Uncertainty principles compared for a quadratic-plus-quartic potential in five dimensions

(a) A particle in five dimensions has H = −∇² + V with V = 9r⁴ + 2r² (ħ²/2m = 1). E₀ is its lowest energy with angular momentum ℓ = 2. Find which inequalities for the kinetic energy T bound E₀, and how well.
(b) As in (a), with V = 9r⁴ + 9r².

Bounds are rounded outwards (lower ones down, upper ones up). Gaps and percentages come from the rounded numbers as printed.

(a) Writing ψ = r²Yf(r), with Y a spherical harmonic, makes f a radial function in 9 dimensions, with ∇²f = f″ + 8f′/r and weight r⁸.

The radial field r^q has divergence (q + 8)r^(q − 1), so Cauchy–Schwarz gives 4T⟨r^(2q)⟩ ≥ (q + 8)²⟨r^(q − 1)⟩². The power means ⟨r^k⟩^(1/k) grow with k.

Hardy, q = −1. T ≥ (49/4)⟨1/r²⟩, so H ≥ U = 9r⁴ + 2r² + 49/(4r²), and
  r²(U − 45/2) = 9r⁶ + 2r⁴ − 45r²/2 + 49/4 = 9r²(r² − 5/6)² + 17(r² − 115/136)² + 103/1088 ≥ 0
gives E₀ ≥ 45/2 = 22.5.

Coulomb, q = 0. With s = 1/⟨1/r⟩, T ≥ 16/s², while ⟨r⁴⟩ ≥ s⁴ and ⟨r²⟩ ≥ s². So ⟨H⟩ ≥ F = 9s⁴ + 2s² + 16/s², and
  s²(F − 107/4) = 9s⁶ + 2s⁴ − 107s²/4 + 16 = 9s²(s² − 1)² + 20(s² − 143/160)² + 31/1280 ≥ 0
gives E₀ ≥ 107/4 = 26.75.

Heisenberg, q = 1. With s = √⟨r²⟩, T ≥ 81/(4s²), while ⟨r⁴⟩ ≥ s⁴ and ⟨r²⟩ = s². So ⟨H⟩ ≥ F = 9s⁴ + 2s² + 81/(4s²), and
  s²(F − 31) = 9s⁶ + 2s⁴ − 31s² + 81/4 = (s² − 1)²(9s² + 20) + 1/4 ≥ 0
gives E₀ ≥ 31.

Upper bound. The mean energy of any trial state is at least E₀. The state f = e^(−ar²/2) has ⟨rⁿ⁺²⟩/⟨rⁿ⟩ = (n + 9)/(2a), and kinetic energy 9a/2. So ⟨H⟩ = 9a/2 + 891/(4a²) + 9/a, which has a minimum near a = 4.77, and a = 5 gives E₀ ≤ 45/2 + 891/100 + 9/5 = 3321/100 = 33.21.

A more flexible state does better. Take f = (1 + 2r²)φ with φ = e^(−3r²), so that f′/φ = −12r³ − 2r. Averaging over the normalized φ², ⟨rⁿ⁺²⟩/⟨rⁿ⟩ = (n + 9)/12, so ⟨r²⟩ = 3/4, ⟨r⁴⟩ = 11/16, ⟨r⁶⟩ = 143/192 and ⟨r⁸⟩ = 715/768. Then
  norm = ⟨4r⁴ + 4r² + 1⟩ = 11/4 + 3 + 1 = 27/4
  kinetic = ⟨144r⁶ + 48r⁴ + 4r²⟩ = 429/4 + 33 + 3 = 573/4
  potential = ⟨36r⁸ + 44r⁶ + 17r⁴ + 2r²⟩ = 2145/64 + 1573/48 + 187/16 + 3/2 = 15259/192
and E₀ ≤ (573/4 + 15259/192)/(27/4) = 42763/1296 < 32.997.

So 31.000 ≤ E₀ ≤ 32.997, a gap of 6.1% of the height above the bottom of the well. Numerically (uncertified) E₀ ≈ 32.9814. On the same scale the lower bounds 22.500, 26.750 and 31.000 miss it by 32%, 19% and 6.0%, and the upper bounds 33.210 and 32.997 by 0.69% and 0.047%.

(b) Hardy, q = −1. T ≥ (49/4)⟨1/r²⟩, so H ≥ U = 9r⁴ + 9r² + 49/(4r²), and
  r²(U − 28) = 9r⁶ + 9r⁴ − 28r² + 49/4 = (r² − 2/3)²(9r² + 5) + 16(r² − 19/24)² ≥ 0
gives E₀ ≥ 28.

Coulomb, q = 0. With s = 1/⟨1/r⟩, T ≥ 16/s², while ⟨r⁴⟩ ≥ s⁴ and ⟨r²⟩ ≥ s². So ⟨H⟩ ≥ F = 9s⁴ + 9s² + 16/s², and
  s²(F − 164/5) = 9s⁶ + 9s⁴ − 164s²/5 + 16 = (s² − 4/5)²(9s² + 419/20) + (49/20)(s² − 36/35)² ≥ 0
gives E₀ ≥ 164/5 = 32.8.

Heisenberg, q = 1. With s = √⟨r²⟩, T ≥ 81/(4s²), while ⟨r⁴⟩ ≥ s⁴ and ⟨r²⟩ = s². So ⟨H⟩ ≥ F = 9s⁴ + 9s² + 81/(4s²), and
  s²(F − 151/4) = 9s⁶ + 9s⁴ − 151s²/4 + 81/4 = (s² − 5/6)²(9s² + 8) + 16(s² − 23/24)² ≥ 0
gives E₀ ≥ 151/4 = 37.75.

Upper bound. The state f = e^(−ar²/2) has ⟨rⁿ⁺²⟩/⟨rⁿ⟩ = (n + 9)/(2a), and kinetic energy 9a/2. So ⟨H⟩ = 9a/2 + 891/(4a²) + 81/(2a), which has a minimum near a = 5.27, and a = 16/3 gives E₀ ≤ 24 + 8019/1024 + 243/32 = 40371/1024 < 39.425.

A more flexible state does better. Take f = (1 + 5r²/3)φ with φ = e^(−13r²/4), so that f′/φ = −65r³/6 − 19r/6. Averaging over the normalized φ², ⟨rⁿ⁺²⟩/⟨rⁿ⟩ = (n + 9)/13, so ⟨r²⟩ = 9/13, ⟨r⁴⟩ = 99/169, ⟨r⁶⟩ = 99/169 and ⟨r⁸⟩ = 1485/2197. Then
  norm = ⟨25r⁴/9 + 10r²/3 + 1⟩ = 275/169 + 30/13 + 1 = 834/169
  kinetic = ⟨4225r⁶/36 + 1235r⁴/18 + 361r²/36⟩ = 275/4 + 1045/26 + 361/52 = 3013/26
  potential = ⟨25r⁸ + 55r⁶ + 39r⁴ + 9r²⟩ = 37125/2197 + 5445/169 + 297/13 + 81/13 = 171792/2197
and E₀ ≤ (3013/26 + 171792/2197)/(834/169) < 39.328.

So 37.750 ≤ E₀ ≤ 39.328, a gap of 4.0% of the height above the bottom of the well. Numerically (uncertified) E₀ ≈ 39.3184. On the same scale the lower bounds 28.000, 32.800 and 37.750 miss it by 29%, 17% and 4.0%, and the upper bounds 39.425 and 39.328 by 0.27% and 0.024%.